A Delsarte–Yudin test of the axes through an extended cyclic code of length 22 and dimension 10 over GF(2) as a ground state of 1/r on ℝP²¹

N = 512 undirected axes in ℝ²² act as classical particles. Two at an angle θ have the distance r = sin θ. The energy E sums 1/r over all 130816 pairs, and E₀ is its minimum. The candidate is the axes through the sequences of length 21 over GF(2) that obey the linear recurrence with characteristic polynomial z¹⁰ + z⁸ + z⁶ + z⁴ + z³ + 1, each followed by its sum, with each symbol replaced by ±1 and the whole vector normalized.

Bounds are rounded outwards (lower ones down, upper ones up). Unlike other decimals, differences from a bound (also as percentages) use its printed value.

Words that differ in w places have the inner product 1 − (1/11)w. The code is linear, and listing it gives each word's partners as 21 at w = 6, 210 at w = 8, 280 at w = 10, 280 at w = 12, 210 at w = 14, 21 at w = 16, 1 at w = 22. Opposite points share an axis, so the counts at ± each inner product are added and halved.

With t = cos²θ, a pair has f(t) = 1/(1 − t)^(1/2). The zonal polynomials of ℝP²¹ are P₁ = (22t − 1)/21, P₂ = (208t² − 48t + 1)/161, P₃ = (1456t³ − 728t² + 78t − 1)/805, P₄ = (8704t⁴ − 7168t³ + 1680t² − 112t + 1)/3105, P₅ = (330752t⁵ − 391680t⁴ + 152320t³ − 22400t² + 1050t − 7)/70035, … Decimals are calculated from unrounded values, and then rounded.
t | partners n | f | P₁ | P₂ | P₃ | P₄ | P₅
1/121 | 280 | 1.004158 | −3/77 | 9041/2357201 | −0.00050220 | 5.9620×10⁻⁵ | 3.3112×10⁻⁶
9/121 | 210 | 1.0394023 | 1/33 | −2969/336743 | 0.0017058 | −0.00023168 | −1.9737×10⁻⁵
25/121 | 21 | 1.1226828 | 13/77 | −559/2357201 | −0.0038753 | 0.00071372 | 0.00011345
So E/N = ½ Σ n f = 261.50753. The candidate's structure factors S_k = 1 + Σ n P_k are S₁ = 0, S₂ = 6656/30613, S₃ = 1.1362, S₄ = 0.98303, S₅ = 0.99916, so it's a 1-design. Any configuration's S_k are sums of squares, and for h = Σ c_k P_k,
2E/N = 512c₀ − h(1) + Σ n (f − h) + Σ_(k≥1) c_k S_k.
A bound needs h ≤ f and c₁, c₂, … ≥ 0.

Interpolating f at its own 1/121, 1/121, 9/121, 9/121, 25/121, 25/121 gives Newton coefficients 1.004158, 0.506263, 0.40545152, 0.36291896, 0.39235589, 0.4393152, and h = 1.0253016 + 0.58556464 P₁ + 0.48426582 P₂ + 0.40432201 P₃ + 0.26726969 P₄ + 0.093022688 P₅. It proves E₀/N ≥ 261.0473, and misses the candidate by (c₂S₂ + c₃S₃ + c₄S₄ + c₅S₅)/2 ≈ 0.460.

In an ideal 2-design, the 511 partners would have Σt = 245/11, Σt² = 21/11. Radau quadrature puts them at 0 and the root of 35t − 3, with weights 251.15, 259.85. The divided differences of f at 0, 3/35, 3/35 are
order 0: 1, 1.045825, 1.045825
order 1: 0.53462539, 0.57193557
order 2: 0.43528541
Newton's products expand as
t = 1/22 + (21/22) P₁
t(t − 3/35) = 1/560 + (9/65) P₁ + (161/208) P₂
So h = 1.0250784 + 0.57059452 P₁ + 0.33692765 P₂. The slack f − h = t(t − 3/35)² f⁽³⁾(ξ)/6 is nonnegative, like every derivative of f. Hence E₀/N ≥ (512c₀ − h(1))/2 ≈ (512 × 1.0250784 − 1.9326006)/2, and
261.4537 ≤ E₀/N ≤ 261.5076.

These bounds differ by 0.0539, which is 12% of the 0.458 saved over random positions. Of the slack, 4.8% comes from t = 1/121, 0.7% from t = 9/121, 26.4% from t = 25/121 and 68.1% from S₂.

Lower degrees give 261.25 (degree 1, contacts at 0.044).